Anticommutation bounds for Ising bonds with mixed axes on an 11-site fragment of the simple cubic lattice

With Pauli matrices X, Y, Z on 11 sites, H is the sum of
3XᵢXⱼ on i–j = 1–6, 4–7, 7–10
ZᵢZⱼ on i–j = 2–3, 2–5, 3–4, 3–6, 5–6, 5–8, 6–7, 6–9, 6–11, 8–9, 9–10
Bound its lowest eigenvalue E₀.

Bounds, including those on the stars' eigenvalues, are rounded outwards (lower ones down, upper ones up). Percentages come from the printed bounds.

The 14 terms alone give E₀ ≥ −3×3 − 11×1 = −20. If strings P anticommute in pairs, (Σ cP)² = Σ c². Split H into such groups, and add up their minima:
  3X₁X₆ + Z₃Z₆ ≥ −√10
  3X₄X₇ + Z₃Z₄ ≥ −√10
  3X₇X₁₀ + Z₉Z₁₀ ≥ −√10
  the 8 terms left, one by one, ≥ −8
So E₀ ≥ −3×√10 − 8×1 ≥ −17.487.

Halving some terms between two groups does better:
  1.5X₁X₆ + Z₅Z₆ ≥ −√3.25
  1.5X₁X₆ + Z₆Z₁₁ ≥ −√3.25
  1.5X₄X₇ + Z₃Z₄ ≥ −√3.25
  1.5X₄X₇ + Z₆Z₇ ≥ −√3.25
  3X₇X₁₀ + Z₉Z₁₀ ≥ −√10
  the 6 terms left, one by one, ≥ −6
So E₀ ≥ −4×√3.25 − √10 − 6×1 ≥ −16.374.

Or split H into stars, each with half of each of one site's bonds. Their lowest eigenvalues are at least −1.5 for {1,3,5,9}, −1 for {2,8}, −1.582 for {4,10}, −2.916 for {6}, −3.042 for {7} and −0.5 for {11}, so E₀ ≥ −17.622.

From above, take a stabilizer state with X₄X₇ = X₇X₁₀ = Z₂Z₃ = Z₂Z₅ = Z₃Z₆ = Z₅Z₈ = Z₆Z₉ = Z₆Z₁₁ = −1. Then Z₅Z₆ = Z₂Z₃·Z₂Z₅·Z₃Z₆ = −1 and Z₈Z₉ = Z₂Z₃·Z₂Z₅·Z₃Z₆·Z₅Z₈·Z₆Z₉ = −1. The other 4 terms average 0, as each anticommutes with one of these (X₁X₆ with Z₃Z₆, Z₃Z₄ with X₄X₇, Z₆Z₇ with X₄X₇, Z₉Z₁₀ with X₇X₁₀). So E₀ ≤ −2×3 − 8×1 = −14.

A Lanczos vector on 2048 states certifies E₀ ≤ −15.48018. Relative to that upper bound, the groups are 5.8% off, the stars 14% and the stabilizer state 9.6%. A moment bound minimizes ⟨H⟩ requiring only ⟨O†O⟩ ≥ 0, for O in the span of 1 and:
  the 33 single Paulis (32 moments after symmetry): no gain over −20
  the 14 terms, knowing only which anticommute (Lovász): E₀ ≥ −15.709, 1.5% off
  the terms, with their true products (51 moments): E₀ ≥ −15.709, 1.5% off
  + all strings on a site or bond (89 moments, 0.1 s): E₀ ≥ −15.541, 0.39% off
  + products of touching terms (214 moments, 0.1 s): E₀ ≥ −15.48019, <0.001% off
  + products of any two terms (452 moments, 0.5 s): E₀ ≥ −15.48019, <0.001% off

Uncertified means of each type of term:
term | Lovász | last relaxation | a ground state
XX | −0.796 | −0.803 | −0.803
ZZ | −0.776 | −0.751 | −0.751